A particle in a polyomino of 17 squares

· A B · · · ·
· C · · · · ·
· D E F G H I
· J K L M N ·
O P Q · · · ·

A to Q are unit squares. Bound the lowest eigenvalue λ of the continuum −∇² in the lettered region, with ψ = 0 on its walls. Where is the coarse lower bound's slack?

Bounds are rounded outwards (lower ones down, upper ones up). Gaps come from the printed bounds.

Enlarging the region lowers λ, so the enclosing 7×5 box gives λ ≥ π²(1/49 + 1/25) ≥ 0.5962. Rounding it into a disc of the same area 17 also lowers it (Faber–Krahn), so λ ≥ 2.4048²π/17 ≥ 1.068. Along a wall-to-wall chord of length ℓ, the kinetic energy is at least π²/ℓ² per unit probability. Summed over the axis-parallel chords through a point, 1/ℓ² is 1/36 + 1/25 = 61/900 in D; 1/25 + 1/25 = 2/25 in J; 1/36 + 1/9 = 5/36 in E; 1/25 + 1/9 = 34/225 in K and P; 1/9 + 1/9 = 2/9 in Q; 1/36 + 1/4 = 5/18 in F, G and H; and no less in A, B, C, I, L, M, N and O. So λ ≥ 61π²/900 ≥ 0.6689.

The inscribed 5×2 rectangle DEFGHJKLMN gives λ ≤ 29π²/100 ≤ 2.863. A better trial state mixes the normalized ground states of two rectangles, each extended by zero: u₁ on DEFGHJKLMN (5×2, level 2.863) and u₂ on DEJKPQ (2×3, level 3.565). Where they overlap, (∫uᵢuⱼ, ∫∇uᵢ·∇uⱼ) is (0.369, 0.551) for u₁u₂. These are rounded to the safe side, and ψ = 2u₁ + u₂ has ∫ψ² ≥ 6.476 and ∫|∇ψ|² ≤ 17.221, so λ ≤ 2.660.

Hersch's method gives each shared edge its own number p, and adds p∫ψ² over that edge to the energy on one side and −p∫ψ² on the other, which changes nothing in total. Each square then separates into intervals with these Robin coefficients at their ends (∞ at walls), and λ is at least the lowest square's level. The table gives each interval's two coefficients and its ground state, with rounded constants and coordinates measured within the square, and adds up the exact levels, each rounded down.

square | x ends: ground state | y ends: ground state | level ≥
A | (∞, 2.77): sin(2.42x) | (−1.97, ∞): sinh(1.88(1−y)) | 5.870 − 3.536 = 2.334
B | (−2.77, ∞): sinh(2.75(1−x)) | (∞, ∞): sin(πy) | −7.548 + 9.869 = 2.321
C | (∞, ∞): sin(πx) | (−2.74, 1.97): cosh(2.74(1−y) + 0.90) | 9.869 − 7.529 = 2.340
D | (∞, −0.36): sin(1.30x) | (−0.44, 2.74): sin(0.780(1−y) + 0.28) | 1.692 + 0.608 = 2.300
E | (0.36, 0.21): cos(0.734x − 0.46) | (−0.33, ∞): sin(1.33(1−y)) | 0.539 + 1.761 = 2.300
F | (−0.21, 0.6): cos(0.483x + 0.41) | (−0.19, ∞): sin(1.44(1−y)) | 0.233 + 2.072 = 2.305
G | (−0.6, 0.94): sinh(0.449(1−x) + 0.52) | (0.02, ∞): sin(1.58(1−y)) | −0.202 + 2.507 = 2.305
H | (−0.94, 2.77): sinh(0.697(1−x) + 0.26) | (0.17, ∞): sin(1.67(1−y)) | −0.487 + 2.795 = 2.308
I | (−2.77, ∞): sinh(2.75(1−x)) | (∞, ∞): sin(πy) | −7.548 + 9.869 = 2.321
J | (∞, −0.44): sin(1.23x) | (0.41, 0.44): cos(0.890y − 0.43) | 1.503 + 0.792 = 2.295
K | (0.44, 0.69): cos(1.01x − 0.41) | (1.27, 0.33): cos(1.13y − 0.84) | 1.020 + 1.273 = 2.293
L | (−0.69, 0.56): cosh(0.734(1−x) + 1.0) | (∞, 0.19): sin(1.68y) | −0.539 + 2.833 = 2.294
M | (−0.56, 0.94): sinh(0.361(1−x) + 0.40) | (∞, −0.02): sin(1.56y) | −0.131 + 2.427 = 2.296
N | (−0.94, ∞): sin(0.422(1−x)) | (∞, −0.17): sin(1.45y) | 0.177 + 2.115 = 2.292
O | (∞, −2.77): sinh(2.75x) | (∞, ∞): sin(πy) | −7.548 + 9.869 = 2.321
P | (2.77, −0.38): sin(0.853x + 0.30) | (∞, −0.41): sin(1.26y) | 0.727 + 1.575 = 2.302
Q | (0.38, ∞): sin(1.78(1−x)) | (∞, −1.27): sinh(0.925y) | 3.171 − 0.856 = 2.315

Hence λ ≥ 2.292, set by N. Subdividing tightens this. Each row below uses the optimal p on its grid for the lower bound, and Rayleigh–Ritz with piecewise biquadratic functions for the upper one. Graded parts grow as 1:3:5:… from both ends.

parts per side | numbers p | functions | lower | upper | gap/upper | time
1 | 21 | 43 | 2.299 | 2.462 | 6.6% | 8 ms
2 equal | 110 | 221 | 2.358 | 2.439 | 3.3% | 30 ms
4 equal | 492 | 985 | 2.394 | 2.432 | 1.6% | 60 ms
8 equal | 2072 | 4145 | 2.413 | 2.430 | 0.70% | 0.2 s
8 graded | 2072 | 4145 | 2.4193 | 2.4278 | 0.35% | 0.2 s
16 graded | 8496 | 16993 | 2.4250 | 2.4275 | 0.10% | 1.2 s

The certificate's 2.292 closes 90% of the gap between Faber–Krahn's 1.068 and the upper bound 2.4275.

With undivided squares, the best p makes all 17 levels equal, and their Lagrange multipliers act as probabilities. On the best trial state the 17 inequalities have a total slack of 2.4275 − 2.299 ≈ 0.13. The shares, uncertified, are:

square | multiplier | trial probability | slack
K | 29.5% | 27.9% | 54.8%
E | 14.2% | 15.1% | 1.3%
L | 12.1% | 12.4% | 9.7%
J | 11.4% | 11.4% | 3.8%
F | 10.3% | 10.9% | 0.5%
D | 5.1% | 5.3% | 10.6%
M | 3.5% | 4.3% | 0.1%
G | 3.6% | 4.2% | 0.3%
Q | 4.6% | 3.8% | 7.8%
P | 4.2% | 3.2% | 7.7%
H | 0.6% | 0.7% | 0.9%
N | 0.5% | 0.6% | 0.1%
C | 0.2% | 0.1% | 1.4%
O | 0.2% | 0.1% | 0.9%
the other three together | <0.1% | <0.1% | 0.1%